Casimir bounds for a Heisenberg magnet on a graph of eight sites and eight bonds

Site i has spin sᵢ and spin vector Sᵢ (ħ = 1). Enclose the lowest eigenvalue E₀ of
  (a) H = S₁·S₂ + S₂·S₃ + S₃·S₄ + S₃·S₅ + S₄·S₆ + S₅·S₇ + 2S₆·S₈ + 2S₇·S₈, with spin 5/2 on sites 1, 2, 4, 5, 6 and 7; 1/2 on sites 3 and 8
  (b) H = S₁·S₂ + S₂·S₃ + S₃·S₄ + S₃·S₅ + S₄·S₆ + S₅·S₇ + S₆·S₈ + S₇·S₈, with spin 3/2 on sites 1, 2, 3, 6, 7 and 8; 1/2 on sites 4 and 5
  (c) H = 2S₁·S₂ + 2S₂·S₃ + 2S₃·S₄ + 2S₃·S₅ + S₄·S₆ + 2S₅·S₇ + 2S₆·S₈ + 2S₇·S₈, with spin 3/2 on sites 1, 2, 6 and 7; 1/2 on sites 3, 4, 5 and 8
  (d) H = S₁·S₂ + S₂·S₃ + S₃·S₄ + S₃·S₅ + S₄·S₆ + S₅·S₇ + S₆·S₈ + S₇·S₈, with all spins 1/2

Bounds are rounded outwards (lower ones down, upper ones up). Percentages come from the rounded numbers as printed.

(a) Giving each term its own lowest eigenvalue, E₀ ≥ −77/2. Larger blocks can do better, and the addition of angular momenta solves some of them.

If the spins of two groups of sites add up to p ≥ q, the scalar product of their spin vectors is at least −q(p + 1). Allowing stars (a site with some of its neighbours), write H as the sum of the left sides in
  S₁·S₂ ≥ −(5/2)·(7/2) = −35/4
  S₃·(S₂ + S₄ + S₅) ≥ −(1/2)·(17/2) = −17/4
  S₆·(S₄ + S₈) ≥ −(5/2)·4 = −10
  S₇·(S₅ + S₈) ≥ −10
  S₈·(S₆ + S₇) ≥ −(1/2)·6 = −3
The shared terms add up: 1 + 1 = 2 for S₆·S₈, S₇·S₈. So E₀ ≥ −36.

For an upper bound, take the state with
  S₅ and S₃ + S₇ (spin 3) coupled to spin 1/2 down, with scalar product −10 and ⟨S₃ᶻ⟩ = −2/9, ⟨S₅ᶻ⟩ = 5/6, ⟨S₇ᶻ⟩ = −10/9
  S₆ and S₄ + S₈ (spin 3) coupled to spin 1/2 up, with scalar product −10 and ⟨S₄ᶻ⟩ = 10/9, ⟨S₆ᶻ⟩ = −5/6, ⟨S₈ᶻ⟩ = 2/9
  the singlet S₁·S₂ = −35/4
In a group of sites at its largest spin p, Sᵢ acts as sᵢ/p times the group's spin, and an inner bond gives sᵢsⱼ. The moments follow from a rule: if spins p and q are coupled to total spin S with Sᶻ = S, the first has the mean z component [S(S+1) + p(p+1) − q(q+1)]/(2S + 2). A bond between separate factors of the state gives ⟨Sᵢᶻ⟩⟨Sⱼᶻ⟩. This gives ⟨H⟩ = −35/4 + (−2/9)·(10/9) − 5/3 − 25/3 − 25/3 + 2·(−5/3) + 2·(−10/9)·(2/9) = −3365/108 ≤ −31.1574.

Hence −36 ≤ E₀ ≤ −31.1574, a gap of 16% of the trial energy's depth below the spectrum's mean (at 0).

(b) Term by term, E₀ ≥ −20.

Allowing stars, write H as the sum of the left sides in
  S₂·(S₁ + S₃) ≥ −(3/2)·4 = −6
  S₄·(S₃ + S₆) ≥ −(1/2)·4 = −2
  S₅·(S₃ + S₇) ≥ −2
  S₈·(S₆ + S₇) ≥ −6
So E₀ ≥ −16.

For an upper bound, take the state with
  S₁ + S₃ (spin 3) and S₂ + S₄ (spin 2) coupled to spin 1 up, with scalar product −8 and ⟨S₁ᶻ⟩ = ⟨S₃ᶻ⟩ = 1, ⟨S₂ᶻ⟩ = −3/4, ⟨S₄ᶻ⟩ = −1/4
  S₅ + S₈ (spin 2) and S₆ + S₇ (spin 3) coupled to spin 1 up, with scalar product −8 and ⟨S₅ᶻ⟩ = −1/4, ⟨S₆ᶻ⟩ = ⟨S₇ᶻ⟩ = 1, ⟨S₈ᶻ⟩ = −3/4
This gives ⟨H⟩ = −3 − 3 − 1 − 1/4 − 1/4 − 1 − 3 − 3 = −29/2 = −14.5.

Hence −16 ≤ E₀ ≤ −14.5, a gap of 10% of the trial energy's depth below the spectrum's mean (at 0). Numerically (uncertified) E₀ ≈ −15.5900, so the upper bound has 73% of the slack.

(c) Term by term, E₀ ≥ −87/4.

Allowing stars, write H as the sum of the left sides in
  S₁·S₂ ≥ −(3/2)·(5/2) = −15/4
  S₅·S₇ ≥ −(1/2)·(5/2) = −5/4
  S₂·(S₁ + S₃) ≥ −(3/2)·3 = −9/2
  S₃·(S₂ + S₄ + S₅) ≥ −(1/2)·(7/2) = −7/4
  S₄·(S₃ + S₆) ≥ −(1/2)·3 = −3/2
  S₅·(S₃ + S₇) ≥ −3/2
  2S₈·(S₆ + S₇) ≥ −2·(1/2)·4 = −4
Here 1 + 1 = 2 for S₁·S₂, S₅·S₇, S₂·S₃, S₃·S₄, S₃·S₅. So E₀ ≥ −73/4 = −18.25.

For an upper bound, take the state with
  S₂ and S₁ + S₃ (spin 2) coupled to spin 1/2 up, with scalar product −9/2 and ⟨S₁ᶻ⟩ = 3/4, ⟨S₂ᶻ⟩ = −1/2, ⟨S₃ᶻ⟩ = 1/4
  S₆ + S₇ (spin 3) and S₄ + S₅ + S₈ (spin 3/2) coupled to spin 3/2 up, with scalar product −6 and ⟨S₄ᶻ⟩ = ⟨S₅ᶻ⟩ = ⟨S₈ᶻ⟩ = −3/10, ⟨S₆ᶻ⟩ = ⟨S₇ᶻ⟩ = 6/5
This gives ⟨H⟩ = 2·(−27/8) + 2·(−9/8) + 2·(1/4)·(−3/10) + 2·(1/4)·(−3/10) − 1 + 2·(−1) + 2·(−1) + 2·(−1) = −163/10 = −16.3.

Hence −18.25 ≤ E₀ ≤ −16.3, a gap of 12% of the trial energy's depth below the spectrum's mean (at 0). Numerically E₀ ≈ −17.3001, so the upper bound has 51% of the slack.

(d) Term by term, E₀ ≥ −6.

Allowing stars, write H as the sum of the left sides in
  S₁·S₂ ≥ −(1/2)·(3/2) = −3/4
  S₃·(S₂ + S₄ + S₅) ≥ −5/4
  S₆·(S₄ + S₈) ≥ −(1/2)·2 = −1
  S₇·(S₅ + S₈) ≥ −1
So E₀ ≥ −4.

For an upper bound, take 3a + 3b − c − d, where a = (1,2)(3,4)(5,7)(6,8), b = (1,2)(3,5)(4,6)(7,8), c = (1,2)(3,8)(4,7)(5,6), d = (1,4)(2,3)(5,7)(6,8) are products of singlets (↑↓ − ↓↑)/√2. Between two of them, Sᵢ·Sⱼ is −3/4 or 3/4 times the overlap if their bonds link i to j in an odd or even number of steps, and otherwise 0. So
  ⟨a|H|a⟩ = (3/4)(−1 − 1 − 1 − 1) = −3
  ⟨a|b⟩ = 1/4, ⟨a|H|b⟩ = (3/16)(−1 − 1 − 1 − 1 − 1 − 1 − 1) = −21/16
  ⟨a|c⟩ = −1/4, ⟨a|H|c⟩ = (−3/16)(−1 − 1 − 1 − 1 − 1 − 1 − 1) = 21/16
  ⟨a|d⟩ = −1/2, ⟨a|H|d⟩ = (−3/8)(−1 − 1 − 1 − 1 − 1) = 15/8
  ⟨b|H|b⟩ = (3/4)(−1 − 1 − 1 − 1) = −3
  ⟨b|c⟩ = −1/4, ⟨b|H|c⟩ = (−3/16)(−1 − 1 − 1 − 1 − 1 − 1 − 1) = 21/16
  ⟨b|d⟩ = −1/8, ⟨b|H|d⟩ = (−3/32)(−1 − 1 − 1 − 1 − 1 − 1 − 1 − 1) = 3/4
  ⟨c|H|c⟩ = (3/4)(−1) = −3/4
  ⟨c|d⟩ = 1/8, ⟨c|H|d⟩ = (3/32)(−1 − 1 − 1 − 1 − 1 − 1 − 1 − 1) = −3/4
  ⟨d|H|d⟩ = (3/4)(−1 − 1 − 1) = −9/4
and ⟨H⟩ = [9·(−3) + 18·(−21/16) − 6·(21/16) − 6·(15/8) + 9·(−3) − 6·(21/16) − 6·(3/4) − 3/4 + 2·(−3/4) − 9/4]/[9 + 18·(1/4) − 6·(−1/4) − 6·(−1/2) + 9 − 6·(−1/4) − 6·(−1/8) + 1 + 2·(1/8) + 1] = −101/28 ≤ −3.6071.

Hence −4 ≤ E₀ ≤ −3.6071, a gap of 11% of the trial energy's depth below the spectrum's mean (at 0). Numerically E₀ ≈ −3.6620, so the lower bound has 86% of the slack.